Lower bounds from smaller clusters, for t μ⁺ K⁻ K⁻

Four point charges move in continuous three-dimensional space, with H = Σ pᵢ²/2mᵢ + Σᵢ<ⱼ qᵢqⱼ/rᵢⱼ and ħ = 1. Particles 1 to 4 are t, K⁻, K⁻, μ⁺, with charges +1, −1, −1, +1 and masses 26.58, 4.672, 4.672, 1 in muon masses, so that energies are in muonic hartree. Only Coulomb forces act, and nothing decays. E is the bottom of the spectrum, at zero total momentum, with identical particles symmetric in space. Labels such as 12 name groups of particles. Bound E by splitting H.

Bounds are rounded outwards (lower ones down, upper ones up), with each ν in the sums over pairs rounded down. Gaps, and percentages of them, come from the printed numbers.

If H is split into pieces, E is at least the sum of their ground energies. An attraction −g/r with kinetic energy νk²/2, where the momentum k is conjugate to the separation, has the ground energy −g²/(2ν). An isolated pair has ν = 1/mᵢ + 1/mⱼ:
attracting pairs | g | ν | energy alone
12, 13 | 1 | 1/26.58 + 1/4.672 | −1.987
24, 34 | 1 | 1/4.672 + 1 | −0.4118

Drop the repulsions (14, 23) and divide each particle's kinetic energy equally among its attractions. Rounded down, the pairs get ν₁₂ = ν₁₃ = 0.1258; ν₂₄ = ν₃₄ = 0.6070, so E ≥ −½[2 × 1/0.1258 + 2 × 1/0.6070] ≥ −9.5966. Better, particle 1 gives 0.5 to 12 and 0.5 to 13; 2 gives all to 12; 3 gives all to 13; 4 gives 0.5 to 24 and 0.5 to 34. Then ν₁₂ = ν₁₃ = 0.2328; ν₂₄ = ν₃₄ = 0.5, and E ≥ −½[2 × 1/0.2328 + 2 × 1/0.5] ≥ −6.2956.

At zero total momentum p₁ can be eliminated, and any combination Σcₙpₙ with cⱼ − cᵢ = 1 (and c₁ = 0) is conjugate to the separation of i and j. A semidefinite program picks
k₁₂ = p₂ + 0.086p₃ + 0.299p₄, ν₁₂ = 0.242
k₁₃ = 0.086p₂ + p₃ + 0.299p₄, ν₁₃ = 0.242
k₂₄ = −0.106p₂ + 0.032p₃ + 0.894p₄, ν₂₄ = 0.621
k₃₄ = 0.032p₂ − 0.106p₃ + 0.894p₄, ν₃₄ = 0.621
To three decimals, Σνk² is 0.251p₂² + 0.251p₃² + 1.036p₄² + 0.075p₂·p₃ + 0.075p₂·p₄ + 0.075p₃·p₄, and twice the kinetic energy is 0.252p₂² + 0.252p₃² + 1.038p₄² + 0.075p₂·p₃ + 0.075p₂·p₄ + 0.075p₃·p₄. Unrounded, the latter minus the former is positive semidefinite. So E ≥ −½[2 × 1/0.242 + 2 × 1/0.621] ≥ −5.7426.

A triple can also keep part of a repulsion. Each takes a positive part of the kinetic form, which fixes its three ν (rounded here, with their shares of the isolated values; the rest of each is spent in triples that lack that pair). Its energy is at least inf (hφ)/φ for its Hamiltonian h and any φ > 0 (Barta). Here log φ is a polynomial of 255 terms in compactified distances, and Bernstein expansions verify the infimum. With optimized shares:
123: potential −0.76/r₁₂ − 0.76/r₁₃ + 0.83/r₂₃, with ν₁₂ = 0.1795 (71%), ν₁₃ = 0.1795 (71%), ν₂₃ = 0.2601 (61%). Its pair 12 alone would have −1.609, and the triple is above −1.62247.
124 (and likewise 134): potential −0.24/r₁₂ − 0.62/r₂₄ + 0.5/r₁₄, with ν₁₂ = 0.07142 (28%), ν₂₄ = 0.42884 (35%), ν₁₄ = 0.18556 (18%). Its pair 24 alone would have −0.4482, and the triple is above −0.45244.
234: potential −0.38/r₂₄ − 0.38/r₃₄ + 0.17/r₂₃, with ν₂₄ = 0.5563 (46%), ν₃₄ = 0.5563 (46%), ν₂₃ < 0.0001. Its pair 24 alone would have −0.1298, and the triple is above −0.26322.
So E ≥ −1.62247 − 2 × 0.45244 − 0.26322 ≥ −2.7906.

Alternatively, keep all six forces. At each distance R of its nuclei, a hydrogen molecule's electrons lie above the clamped curve W(R), which includes 1/R and is bounded below separately. Let −ε(s) be the resulting lower bound on the nuclear motion sk²/2 + W, so that ε(0) = 1.1746. Let 2 and 3 play the molecule's electrons, with an inverse mass of at least a = 0.214, and keep only the relative motion of 1 and 4, whose inverse masses, rounded down, add up to ν = 1.03762. Scaling gives s = ν/a ≥ 4.8, and E ≥ −ε/a = −1.0118/0.214 ≥ −4.7281. Better, give a share θ of the whole potential to this molecule, with a = 0.2132, and the rest to a second, of opposite charges, in which 1 and 4 play the electrons, with inverse mass b = 0.03762. What is left lets the nuclei vibrate with s = (1.03762 − 2b)/a ≥ 4.5 and (0.428 − 2a)/b ≥ 0.042. So E ≥ −1.0118θ²/a − 1.1168(1 − θ)²/b, whose maximum, near θ = 0.862, is at least −4.0917. The value ε = 1.0118 isn't set by the well, but is all that is proved about W beyond R = 170.

From above, 200 correlated Gaussians give E ≤ −2.5027, in ball arithmetic. Relative to that energy:
pieces | E ≥ | gap | seconds
pairs, equal shares | −9.5966 | 283% | –
pairs, tuned shares | −6.2956 | 152% | –
pairs, mixed momenta | −5.7426 | 129% | 0.04
triples | −2.7906 | 12% | 110
one hydrogen molecule | −4.7281 | 89% | –
two hydrogen molecules | −4.0917 | 63% | –
Thus −2.7906 ≤ E ≤ −2.5027, from the row for triples. Triples close 91% of the gap that pairs leave.

The rest is uncertified. The triples' own trial energies add up to −2.7592, so up to about 11% of their gap comes from bounding them, and the rest from the splitting. With the repulsions dropped, the best triples would give about −5.66. In the Gaussian state the repulsion is 0.705 (14) and 1.26 (23), or 61% of the pairs' gap of 3.2399. Each triple's mean in that state exceeds its bound. The last column is the loss, relative to |E|, of the best splitting without that triple and its copies.
triple | mean | excess, over all copies | loss without it
123 | −1.57792 | 0.04455 | 55%
124 (×2) | −0.37703 | 0.15082 | 32%
234 | −0.17076 | 0.09246 | 7.0%

The relaxations' optimal ⟨1/r⟩, beside the Gaussian state's:
pairs | coupling | pairs' optimum | triples' optimum | Gaussians
12, 13 | −1 | 4.13 | 2.5 | 2.72
14 | +1 | dropped | 0.44 | 0.705
23 | +1 | dropped | 0.71 | 1.26
24, 34 | −1 | 1.61 | 0.83 | 0.758